The quadrupole moment Θ_xx of 2-aminothiophene from energy bounds alone

2-Aminothiophene, C₄H₅NS, is the planar ring S–C(NH₂)–CH–CH–CH, numbered 1 to 5 in that order, with N6 on C2. The ring atoms lie on a circle in the yz plane, with z pointing from its centre to S1 and numbers increasing from +z towards +y, and outside bonds are radial (120° angles within substituents). It has S1–C2 = 1.73, C2–C3 = 1.40, C3–C4 = 1.42, C4–C5 = 1.38, C5–S1 = 1.73, C2–N6 = 1.37, N–H = 1.01 and C–H = 1.09 Å. Ĥ is the Coulomb Hamiltonian of 8 π electrons (44 more are frozen) in 6 orbitals: π₁² π₂² π₃² π₄² of Hartree–Fock (RHF) in cc-pVDZ, and the 2 virtual π combinations closest to the STO-3G space. Its rounded integrals define a finite-basis problem, not the continuum one. Energies are in mEh, with totals counted from E(RHF) = −606.334 Eh. The Fock levels are π₁ −545 (30% each on C2 and N6), π₂ −452 (44% on N6), π₃ −335 (52% on S1), π₄ −272 (33% on C5), π₅ 245 (35% on C2) and π₆ 373 (36% on C4). Percentages are uncertified weights of orbitals on atoms and, below, of vectors in excitations i → a of the RHF determinant (only the largest are listed).

ψ is the lowest of 105 ¹A′ states (in Cs), and A is the quadrupole moment Θ_xx, ½Σq(3x² − r²) over all charges q, about the centre of nuclear charge (in ea₀²). Operators are projected on these states. Enclose ⟨A⟩ in ψ from the concavity of the lowest energy of Ĥ + λA, using a sharp floor under the second level and these trial states, found anew at each λ in fixed orbitals: Ritz vectors in the Hartree–Fock determinant's Krylov spaces. Bounds are rounded outwards. Widths are taken from the printed bounds; other table entries, intermediate steps and diagnostics use unrounded values.

As exceptions, the worked example's bounds on ⟨A⟩, its δ, each λ* and ratios quoted in the text come from the printed numbers. The Ritz bound U is rounded up, and Temple's L down.

Shell by shell, RHF gives −33.630 (nuclei and frozen electrons) + 2×2.598 (π₁) + 2×4.641 (π₂) + 2×1.722 (π₃) + 2×3.357 (π₄) ≈ −8.99. A's spectrum lies between A₋ = −21.2 and A₊ = 2.9. With ψ as a trial state, the lowest ¹A′ level of Ĥ + λ(A + 9) obeys E₀(λ) ≤ E₀(0) + λ(⟨A⟩ + 9). So ⟨A⟩ is enclosed by a Ritz bound U ≥ E₀(0) and Temple's L = E − σ²/(β − E) ≤ E₀(±λ), where E and σ are a trial state's mean energy and spread. β is the second level (at λ = 0, 46% π₃ → π₅) rounded down, and is proved by an untimed Cholesky factorization after lifting the lowest state. λ is in mEh per ea₀².

Krylov 4 (4 functions) has U = −42.766. At λ = 5, L = −42.9122 − 15.050²/(262 + 42.9122) ≈ −43.66, so ⟨A⟩ ≥ −9 + (−43.655 + 42.766)/5 ≈ −9.18. At λ = −5, L = −43.4833 − 15.369²/(250 + 43.4833) ≈ −44.289, so ⟨A⟩ ≤ −9 + (−42.766 + 44.289)/5 ≈ −8.69.
λ | E | σ | β | L | ⟨A⟩
−20 | −50.226 | 17.5 | 222 | −51.350 | ≤ −8.57
−10 | −45.000 | 16.0 | 242 | −45.888 | ≤ −8.68
−5 | −43.483 | 15.4 | 250 | −44.289 | ≤ −8.69
−2 | −42.953 | 15.1 | 254 | −43.723 | ≤ −8.52
−1 | −42.843 | 15.0 | 255 | −43.604 | ≤ −8.16
0 | −42.767 | 15.0 | 257 | −43.517 | –
1 | −42.725 | 15.0 | 258 | −43.470 | ≥ −9.71
2 | −42.718 | 15.0 | 259 | −43.459 | ≥ −9.35
5 | −42.912 | 15.0 | 262 | −43.655 | ≥ −9.18
10 | −43.991 | 15.8 | 266 | −44.794 | ≥ −9.21
20 | −49.281 | 20.0 | 263 | −50.561 | ≥ −9.39

Summed over excited states, the uncertified curvature −E₀″(0) is χ = 2×0.773²/396 (35% π₃ → π₅) + 2×1.42²/461 (47% π₂ → π₅) + 2×1.78²/539 (62% π₁ → π₅) + 2×1.09²/563 (70% π₂ → π₆) + … ≈ 0.0346. If the uncertainty δ = U − L(0) = 0.751 and χ stayed constant, ±λ would give a width of 2δ/λ + χλ, which is least, 0.46, at λ* = √(1.502/0.0346) ≈ 6.6. Of the actual 0.49, rounding aside, about 41% comes from the errors of L, 36% from curvature and the rest from the error of U.

For each trial space, trying round λ in a range set by λ*, the excitation gap and A's spread, and with the width in units of 0.0542, the distance from RHF's −8.9926 to the uncertified true −8.9384:
trial | dimension | ms each | δ | λ* | best λ tried | lower | upper | width
RHF | 1 | <0.1 | 130 | 87 | ±50 | −16 | 0 | 300
Krylov 2 | 2 | 0.1 | 15 | 29 | ±20 | −10.2 | −7.4 | 52
Krylov 4 | 4 | 0.2 | 0.75 | 6.6 | ±5 | −9.18 | −8.69 | 9.0
Krylov 6 | 6 | 0.4 | 0.092 | 2.3 | ±2 | −9.02 | −8.85 | 3.1
Krylov 8 | 8 | 0.5 | 0.0052 | 0.55 | ±0.5 | −8.958 | −8.919 | 0.72

From Krylov 4 to Krylov 8, δ shrinks 140-fold and the width 13-fold. The RHF value, −8.9926, is first excluded by Krylov 8, and that proves that correlation in this space raises ⟨A⟩ by 0.034 to 0.074 ea₀². ⟨A⟩ is negative, as Krylov 2 is the first to prove. Of the uncertified shift, 0.0542, changes of occupation (chiefly π₂ −0.015, π₃ −0.025, π₄ −0.061, π₅ +0.069 and π₆ +0.046) supply 0.0179. The other 0.0363 is off-diagonal, A_pq times the density matrix, with its largest terms from π₁–π₄ (2×2.56×0.00907 ≈ 0.046), π₂–π₄ (2×1.06×0.0174 ≈ 0.037) and π₁–π₂ (2×2.26×0.00666 ≈ 0.030).